Which types of cubic operator raise the lower bound

Example 1: isodiazene, in 6-31G

Isodiazene (H₂N₂, SMILES [NH2+]=[N-], with its heavy atoms numbered from the left). Its nuclei are fixed at these points, in Å:
N1 0 0 −0.445
N2 0 0 0.742
H3 0 −0.876 −1.04
H4 0 0.876 −1.04
We keep 12 electrons in 20 localized RHF/6-31G orbitals, and freeze 4 core electrons. Filled in Hartree–Fock: 1 = σ(N1–N2), 2 = πx(N1–N2), 3 = σ(N1–H3), 4 = σ(N1–H4), 5 = sp(N2), 6 = py(N2). Empty: 7 = σ*(N1–N2), 8 = πx*(N1–N2), 9 = σ*(N1–H3), 10 = σ*(N1–H4). Outer (empty, and beyond the valence shells): 11–14 = s, px, py, pz on N1; 15–18 = s, px, py, pz on N2; 19 = s on H3; 20 = s on H4.

H is the Hamiltonian in these orbitals, defined by its integrals rounded to doubles, and E₀ is its lowest singlet energy, in this finite basis and not the continuum. Energies are in millihartree, measured from the Hartree–Fock energy, rounded to −109.90840 hartree. Hartree–Fock means the solution that our iterations reach, which need not be the lowest. Bounds are proved, rounding errors included, and other numbers are only computed. The bounds are rounded outwards, and the windows between them come from the printed numbers, as do percentages. A solve can stop short of its optimum, usually by under 0.1 millihartree, so two solves of the same program can differ slightly.

A lower bound L comes from a semidefinite program that writes H − L as a sum of squares, plus terms that vanish at this electron number and spin. The P, Q and G conditions supply the squares O†O in which O is a sum of terms a_p a_q (P), of terms a†_p a†_q (Q), or of terms a†_p a_q and a constant (G). The T2′ condition supplies (C + u)†(C + u) + (C + v)(C + v)†, whose three-body parts cancel. Here C is a sum of cubic terms a†_p a_q a_r, and u and v are sums of single annihilators. We use the doublet part of T2′, in which C has spin ½ and is a sum of terms E_pq a_r, where E_pq = a†_p↑ a_q↑ + a†_p↓ a_q↓. The dual program minimizes the energy over one- and two-electron density matrices that give the vanishing terms a zero mean and no allowed square a negative one. No real state need have these relaxed density matrices. A square's mean is a quadratic form in its coefficients, so each condition says that this form's matrix has no negative eigenvalue. To write it, we normal-order the terms with respect to Hartree–Fock, and count distinct products of spin-orbital operators as orthonormal.

An upper bound comes from a trial state, for which we try two or more choices of orbitals and starting point, suggested by a rough solve with T2′, and keep the most promising. Apart from the bound, we compute the state's second-order perturbation correction, from a random sample of its terms if there are too many to sum.

A selected-CI trial state of about 1 million determinants in localized orbitals gives E₀ ≤ −231.2, and second-order perturbation theory would lower its energy by 0.34. P, Q and G give E₀ ≥ −298.3, so the window between the bounds is 67.1 wide.

The whole T2′ matrix has rows for 20³ = 8000 index triples pqr. It gives E₀ ≥ −233.6, a window of 2.4. We now build it up by type, with u and v ranging over all orbitals. We sort the orbitals into classes: f = 1–6 (filled); e = 7–10 (empty valence); o = 11–20 (outer). A pattern such as o†fo stands for the terms a†_p a_q a_r with p in o, one of q and r in f and the other in o, and ∗ is any orbital. Each round tries adding each of several patterns, and keeps the one that gains most. We stop after 11 rounds, or sooner if we have 94% of the whole matrix's gain or fewer than three candidates.

Before trying a change, we find the lowest and the fifth-lowest eigenvalue of the enlarged T2′ matrix at the present relaxed density matrices, in thousandths. A negative eigenvalue is a violation, and any above −0.05 is shown as 0.

We consider the patterns with at most one ∗. A round's candidates are those that hold under 45% of all triples and would add something, counting as one any that would add the same triples. If that makes 20 or more, we cut them down to those that would add at least 10% to our triples, or at least 2% of all triples. If there are more than twelve candidates, we make a quick estimate of the lowest eigenvalue with each, and try the seven with the lowest estimates, and four others at random.

Round 1. We try 11 of the 33 candidates.
pattern | new triples | lowest eigenvalue | fifth
f†fo | 720 | −1.2 | −0.5
f†f∗ | 1224 | −8.5 | −7.0
f†e∗ | 864 | −16.1 | −6.5
e†ff | 144 | −8.6 | 0
e†fe | 192 | −3.8 | −1.7
e†f∗ | 816 | −10.0 | −6.6
o†fo | 1200 | −1.1 | −0.2
∗†ff | 720 | −15.6 | −4.5
∗†fe | 960 | −7.1 | −6.2
∗†fo | 2400 | −1.9 | −1.3
∗†ee | 320 | −7.1 | 0
Gains (here and below, from the unrounded bounds), largest first: ∗†ff 18.3, f†e∗ 13.0, f†f∗ 8.6, e†f∗ 7.6, ∗†fe 5.1, e†ff 2.5, ∗†ee 1.0, ∗†fo 0.91, e†fe 0.68, o†fo 0.12, f†fo 0.06.
We add ∗†ff, which makes 720 triples and gives E₀ ≥ −280.0, a window of 48.8.

Round 2, with ∗†ff. We try 11 of the 28 candidates.
pattern | new triples | lowest eigenvalue | fifth
f†fe | 288 | −16.9 | −6.4
f†f∗ | 1008 | −17.6 | −7.2
f†ee | 96 | −7.9 | −1.5
f†e∗ | 864 | −18.2 | −7.7
e†f∗ | 672 | −9.2 | −5.6
e†e∗ | 576 | −12.4 | −6.6
o†fo | 1200 | −4.9 | −2.3
o†oo | 1000 | −0.9 | −0.6
∗†fe | 960 | −19.4 | −8.4
∗†ee | 320 | −9.8 | −5.2
∗†oo | 2000 | −4.3 | −1.1
Gains, largest first: ∗†fe 19.3, f†e∗ 16.8, f†f∗ 13.4, e†f∗ 12.7, e†e∗ 9.5, f†fe 9.3, ∗†ee 5.3, o†fo 4.8, f†ee 3.2, ∗†oo 2.7, o†oo 1.6.
We add ∗†fe, which makes 1680 triples and gives E₀ ≥ −260.7, a window of 29.5.

Round 3, with ∗†ff and ∗†fe. We try 11 of the 20 candidates.
pattern | new triples | lowest eigenvalue | fifth
f†e∗ | 576 | −4.3 | −2.1
f†o∗ | 1800 | −5.2 | −3.0
e†e∗ | 384 | −1.4 | −0.9
o†fo | 1200 | −4.6 | −3.0
o†eo | 800 | −5.6 | −1.8
o†e∗ | 960 | −5.8 | −2.2
o†o∗ | 3000 | −5.9 | −3.9
∗†fo | 2400 | −5.3 | −3.6
∗†ee | 320 | −2.4 | −1.6
∗†eo | 1600 | −6.1 | −2.6
∗†oo | 2000 | −2.7 | −1.5
Gains, largest first: ∗†fo 16.4, o†o∗ 14.4, f†o∗ 11.6, o†fo 10.6, ∗†eo 9.1, f†e∗ 7.0, o†e∗ 7.0, o†eo 5.3, ∗†oo 4.7, ∗†ee 3.5, e†e∗ 2.2.
We add ∗†fo, which makes 4080 triples and gives E₀ ≥ −244.3, a window of 13.1.

Round 4, with ∗†ff, ∗†fe and ∗†fo. We try 11 of the 18 candidates.
pattern | new triples | lowest eigenvalue | fifth
f†ee | 96 | −3.0 | −0.7
f†eo | 480 | −0.7 | −0.4
f†e∗ | 576 | −3.7 | −2.0
e†eo | 320 | −0.4 | −0.2
e†o∗ | 720 | −0.5 | −0.3
o†eo | 800 | −1.9 | −0.6
o†e∗ | 960 | −2.2 | −1.1
o†oo | 1000 | −0.5 | −0.2
o†o∗ | 1800 | −2.1 | −0.7
∗†ee | 320 | −3.1 | −1.5
∗†eo | 1600 | −2.2 | −0.9
Gains, largest first: f†e∗ 6.4, ∗†ee 5.3, f†ee 4.0, ∗†eo 3.6, o†e∗ 2.8, o†o∗ 2.5, o†eo 1.9, f†eo 1.7, e†o∗ 1.1, o†oo 0.83, e†eo 0.80.
We add f†e∗, which makes 4656 triples and gives E₀ ≥ −237.9, a window of 6.7.

Round 5, with ∗†ff, ∗†fe, ∗†fo and f†e∗. We try 11 of the 14 candidates.
pattern | new triples | lowest eigenvalue | fifth
f†oo | 600 | −0.6 | −0.3
e†ee | 64 | −1.1 | −0.2
e†eo | 320 | −0.2 | −0.1
e†e∗ | 384 | −1.2 | −0.3
o†ee | 160 | −0.7 | −0.3
o†e∗ | 960 | −1.0 | −0.6
o†oo | 1000 | −0.3 | −0.1
o†o∗ | 1800 | −0.8 | −0.3
∗†ee | 224 | −1.3 | −0.6
∗†eo | 1120 | −0.8 | −0.3
∗†oo | 2000 | −0.7 | −0.4
Gains, largest first: ∗†oo 1.9, o†e∗ 1.8, ∗†eo 1.6, o†o∗ 1.5, f†oo 1.3, ∗†ee 1.3, e†e∗ 1.2, o†ee 0.74, e†ee 0.66, e†eo 0.64, o†oo 0.53.
We add ∗†oo, which makes 6656 triples and gives E₀ ≥ −236.0, a window of 4.8.

So 83% of the triples gain 62.3 of the possible 64.7, or 96%.

Example 2: hydrazoic acid with its N1–N2–N3 angle at 165°, in 6-31G

The definitions and methods carry over from above, with every symbol now referring to this example.

Hydrazoic acid (HN₃, SMILES N=[N+]=[N-], with its heavy atoms numbered from the left), with its N1–N2–N3 angle set to 165°. Its nuclei are fixed at these points, in Å:
N1 0.011 −1.076 0
N2 −0.06 0.108 0
N3 0.164 1.205 0
H −0.804 −1.662 0
We keep 16 electrons in 26 localized RHF/6-31G orbitals, and freeze 6 core electrons. Filled in Hartree–Fock: 1 = sp(N1), 2 = σ(N1–N2), 3 = πz(N1–N2), 4 = σ(N1–H), 5 = σ(N2–N3), 6 = π(N2–N3), 7 = πz(N2–N3), 8 = sp(N3). Empty: 9 = σ*(N1–N2), 10 = πz*(N1–N2–N3), 11 = σ*(N1–H), 12 = π*(N2–N3), 13 = σ*(N2–N3). Outer (empty, and beyond the valence shells): 14–17 = s, px, py, pz on N1; 18–21 = s, px, py, pz on N2; 22–25 = s, px, py, pz on N3; 26 = s on H.

Energies are in millihartree, measured from the Hartree–Fock energy, rounded to −163.72263 hartree.

A selected-CI trial state of about 1 million determinants in localized orbitals gives E₀ ≤ −366.6, and second-order perturbation theory would lower its energy by 4.0. P, Q and G give E₀ ≥ −474.9, so the window between the bounds is 108.3 wide.

The whole T2′ matrix has rows for 26³ = 17576 index triples pqr. It gives E₀ ≥ −374.7, a window of 8.1. We now build it up by type, with u and v ranging over all orbitals. We sort the orbitals into classes: π = 3, 6, 7 (filled π); Π = 10, 12 (empty π); f = 1, 2, 4, 5, 8 (other filled); e = 9, 11, 13–26 (other empty). A pattern such as e†πe stands for the terms a†_p a_q a_r with p in e, one of q and r in π and the other in e, and ∗ is any orbital.

We consider the patterns with at most one ∗ and, since their lowest eigenvalues all look small beside the whole matrix's gain, also those with two ∗.

Round 1. We try 11 of the 71 candidates.
pattern | new triples | lowest eigenvalue | fifth
Π†ππ | 18 | 0 | 0
Π†Πe | 128 | 0 | 0
Π†fe | 320 | −4.3 | 0
f†ff | 125 | 0 | 0
f†e∗ | 2880 | −7.1 | −2.5
π†∗∗ | 2028 | −10.4 | −6.0
∗†π∗ | 3822 | −24.5 | −11.8
Π†∗∗ | 1352 | −9.5 | −5.5
∗†Π∗ | 2600 | −14.6 | −9.2
f†∗∗ | 3380 | −14.2 | −8.2
∗†f∗ | 6110 | −16.9 | −10.8
Gains (here and below, from the unrounded bounds), largest first: ∗†f∗ 38.1, ∗†π∗ 18.1, f†∗∗ 9.8, ∗†Π∗ 7.7, π†∗∗ 4.0, f†e∗ 2.5, Π†∗∗ 1.4, Π†fe 0.08, Π†ππ 0.00, Π†Πe 0.00, f†ff 0.00.
We add ∗†f∗, which makes 6110 triples and gives E₀ ≥ −436.8, a window of 70.2.

Round 2, with ∗†f∗. We try 11 of the 22 candidates.
pattern | new triples | lowest eigenvalue | fifth
π†ee | 768 | −3.3 | −0.8
f†π∗ | 585 | −4.0 | −2.8
f†Π∗ | 400 | −5.8 | −2.6
e†π∗ | 1872 | −10.0 | −2.8
e†Πe | 1024 | −2.5 | −1.4
∗†ee | 6656 | −6.3 | −3.6
π†∗∗ | 1323 | −14.8 | −9.2
∗†π∗ | 3042 | −27.6 | −12.1
Π†∗∗ | 882 | −19.4 | −4.8
∗†Π∗ | 2080 | −18.4 | −11.9
f†∗∗ | 2205 | −7.5 | −3.9
Gains, largest first: ∗†π∗ 44.9, ∗†Π∗ 28.3, π†∗∗ 18.8, e†π∗ 17.5, ∗†ee 16.4, f†∗∗ 14.6, Π†∗∗ 12.7, f†Π∗ 6.9, f†π∗ 6.2, e†Πe 4.2, π†ee 2.8.
We add ∗†π∗, which makes 9152 triples and gives E₀ ≥ −391.8, a window of 25.2.

Round 3, with ∗†f∗ and ∗†π∗. We try 11 of the 15 candidates.
pattern | new triples | lowest eigenvalue | fifth
Π†ee | 512 | −0.2 | −0.1
f†e∗ | 1600 | −1.6 | −0.7
e†Πe | 1024 | −2.1 | −1.1
e†Π∗ | 1088 | −2.7 | −1.3
e†ee | 4096 | −2.2 | −1.1
∗†Πe | 1664 | −2.5 | −1.4
∗†ee | 6656 | −2.4 | −1.4
π†∗∗ | 972 | −1.7 | −0.5
Π†∗∗ | 648 | −0.8 | −0.3
∗†Π∗ | 1768 | −4.1 | −2.9
f†∗∗ | 1620 | −2.4 | −1.0
Gains, largest first: ∗†Π∗ 10.1, ∗†ee 6.8, ∗†Πe 5.9, f†∗∗ 5.5, f†e∗ 4.3, π†∗∗ 3.6, e†Π∗ 3.4, e†ee 3.2, e†Πe 2.6, Π†∗∗ 1.7, Π†ee 0.50.
We add ∗†Π∗, which makes 10920 triples and gives E₀ ≥ −381.7, a window of 15.1.

Round 4, with ∗†f∗, ∗†π∗ and ∗†Π∗.
pattern | new triples | lowest eigenvalue | fifth
π†ee | 768 | −0.4 | −0.1
Π†ee | 512 | 0 | 0
f†ee | 1280 | −1.1 | −0.5
e†ee | 4096 | −1.1 | −0.5
∗†ee | 6656 | −1.8 | −1.0
Gains, largest first: ∗†ee 6.9, f†ee 2.9, e†ee 1.3, π†ee 1.0, Π†ee 0.18.
We add ∗†ee, which makes 17576 triples and gives E₀ ≥ −374.7, a window of 8.1.

Example 3: trans-diazene with its H1–N2–N3–H4 dihedral at 130°, in 6-31G

The definitions and methods carry over from above, with every symbol now referring to this example.

trans-diazene (H₂N₂, SMILES [H]/N=N/[H], with its heavy atoms numbered from the left), turned about its N2–N3 bond so that the dihedral H1–N2–N3–H4 is 130° (from 180°). Its nuclei are fixed at these points, in Å:
H1 0.566 −1.179 0.361
N2 −0.18 −0.59 −0.052
N3 0.18 0.59 −0.052
H4 −0.566 1.179 0.361
We keep 12 electrons in 20 localized RHF/6-31G orbitals, and freeze 4 core electrons. Filled in Hartree–Fock: 1 = σ(H1–N2), 2 = sp(N2), 3 = σ(N2–N3), 4 = π(N2–N3), 5 = sp(N3), 6 = σ(N3–H4). Empty: 7 = σ*(H1–N2), 8 = σ*(N2–N3), 9 = π*(N2–N3), 10 = σ*(N3–H4). Outer (empty, and beyond the valence shells): 11 = s on H1; 12–15 = s, px, py, pz on N2; 16–19 = s, px, py, pz on N3; 20 = s on H4.

Energies are in millihartree, measured from the Hartree–Fock energy, rounded to −109.88343 hartree.

A selected-CI trial state of about 500,000 determinants in localized orbitals gives E₀ ≤ −249.5, and second-order perturbation theory would lower its energy by 1.1. P, Q and G give E₀ ≥ −316.8, so the window between the bounds is 67.3 wide.

The whole T2′ matrix has rows for 20³ = 8000 index triples pqr. It gives E₀ ≥ −252.6, a window of 3.1. We now build it up by type, with u and v ranging over all orbitals. We sort the orbitals into classes: c = 4, 9 (most correlated, with an occupation in the trial state more than 0.1 from Hartree–Fock's); f = 1–3, 5, 6 (other filled); e = 7, 8, 10–20 (other empty). A pattern such as e†ce stands for the terms a†_p a_q a_r with p in e, one of q and r in c and the other in e, and ∗ is any orbital.

We consider the patterns with at most one ∗.

Round 1. We try 11 of the 32 candidates.
pattern | new triples | lowest eigenvalue | fifth
f†ce | 260 | 0 | 0
f†c∗ | 380 | −6.5 | −3.1
f†f∗ | 875 | −6.4 | −5.2
f†e∗ | 1755 | −8.6 | −4.8
e†ce | 676 | −0.6 | −0.1
e†c∗ | 988 | −3.0 | −1.1
e†f∗ | 2275 | −7.0 | −4.8
∗†cf | 400 | −5.1 | −2.7
∗†ff | 500 | −6.9 | −2.6
∗†fe | 2600 | −7.0 | −5.4
∗†ee | 3380 | −6.3 | −2.4
Gains (here and below, from the unrounded bounds), largest first: e†f∗ 11.2, ∗†fe 9.7, f†e∗ 5.0, f†f∗ 3.3, ∗†ee 3.1, ∗†ff 2.7, e†c∗ 0.96, ∗†cf 0.66, f†c∗ 0.64, e†ce 0.02, f†ce 0.01.
We add e†f∗, which makes 2275 triples and gives E₀ ≥ −305.5, a window of 56.0.

Round 2, with e†f∗. We try 11 of the 17 candidates.
pattern | new triples | lowest eigenvalue | fifth
c†f∗ | 350 | −10.1 | −3.1
c†ee | 338 | −0.4 | −0.1
f†c∗ | 380 | −7.5 | −5.4
f†fe | 650 | −5.8 | −3.7
f†f∗ | 875 | −9.6 | −7.6
f†e∗ | 1755 | −8.2 | −6.0
e†c∗ | 728 | −3.5 | −2.3
e†ee | 2197 | −5.2 | −1.7
∗†ff | 175 | −7.3 | −5.2
∗†fe | 910 | −6.1 | −3.9
∗†ee | 3380 | −5.7 | −4.2
Gains, largest first: f†f∗ 17.2, f†e∗ 15.8, c†f∗ 15.0, ∗†fe 11.8, ∗†ee 10.7, f†c∗ 10.1, f†fe 9.5, ∗†ff 8.8, e†c∗ 6.5, e†ee 4.9, c†ee 0.67.
We add f†f∗, which makes 3150 triples and gives E₀ ≥ −288.3, a window of 38.8.

Round 3, with e†f∗ and f†f∗. We try 11 of the 13 candidates.
pattern | new triples | lowest eigenvalue | fifth
c†fe | 260 | −1.1 | −0.8
c†f∗ | 350 | −4.4 | −2.6
c†e∗ | 702 | −2.8 | −1.9
f†ce | 260 | −2.5 | −1.3
f†c∗ | 280 | −3.9 | −2.1
f†ee | 845 | −2.2 | −1.2
f†e∗ | 1105 | −3.9 | −2.8
e†ce | 676 | −3.3 | −1.4
e†c∗ | 728 | −3.7 | −2.0
∗†ce | 1040 | −5.3 | −2.9
∗†ee | 3380 | −3.1 | −2.1
Gains, largest first: c†f∗ 13.0, ∗†ce 11.8, ∗†ee 8.8, e†c∗ 8.0, c†e∗ 7.5, f†e∗ 7.4, f†c∗ 6.1, e†ce 5.0, f†ee 3.8, f†ce 3.1, c†fe 2.4.
We add c†f∗, which makes 3500 triples and gives E₀ ≥ −275.3, a window of 25.8.

Round 4, with e†f∗, f†f∗ and c†f∗. We try 11 of the 17 candidates.
pattern | new triples | lowest eigenvalue | fifth
c†cc | 8 | −6.0 | −0.4
c†ce | 104 | −2.4 | −1.1
c†c∗ | 112 | −7.0 | −2.1
c†e∗ | 442 | −2.6 | −1.4
f†c∗ | 280 | −3.5 | −1.4
f†ee | 845 | −1.6 | −1.0
e†cc | 52 | −3.0 | −0.7
e†c∗ | 728 | −3.6 | −1.7
e†ee | 2197 | −2.3 | −1.2
∗†cc | 80 | −7.4 | −2.5
∗†ce | 1040 | −3.5 | −2.6
Gains, largest first: ∗†ce 9.4, e†c∗ 8.6, ∗†cc 8.1, c†c∗ 5.3, f†c∗ 4.6, e†ee 4.4, c†e∗ 4.0, e†cc 3.9, f†ee 3.5, c†ce 3.1, c†cc 2.0.
We add ∗†ce, which makes 4540 triples and gives E₀ ≥ −265.9, a window of 16.4.

Round 5, with e†f∗, f†f∗, c†f∗ and ∗†ce.
pattern | new triples | lowest eigenvalue | fifth
c†cc | 8 | −4.5 | 0
c†ee | 338 | −0.5 | −0.1
f†cc | 20 | −2.4 | −0.5
f†ee | 845 | −1.9 | −0.7
e†cc | 52 | −2.3 | −0.8
e†ee | 2197 | −1.4 | −0.9
∗†cc | 80 | −5.2 | −2.3
∗†ee | 3380 | −2.6 | −1.4
Gains, largest first: ∗†ee 7.9, ∗†cc 7.5, f†ee 3.9, e†cc 3.5, e†ee 3.4, f†cc 2.2, c†cc 1.8, c†ee 0.77.
We add ∗†ee, which makes 7920 triples and gives E₀ ≥ −258.0, a window of 8.5.

Round 6, with e†f∗, f†f∗, c†f∗, ∗†ce and ∗†ee.
pattern | new triples | lowest eigenvalue | fifth
c†cc | 8 | −4.9 | 0
f†cc | 20 | −2.0 | −0.3
e†cc | 52 | −0.6 | −0.2
∗†cc | 80 | −5.5 | −1.6
Gains, largest first: ∗†cc 5.4, c†cc 2.1, f†cc 2.0, e†cc 1.6.
We add ∗†cc, which makes 8000 triples and gives E₀ ≥ −252.6, a window of 3.1.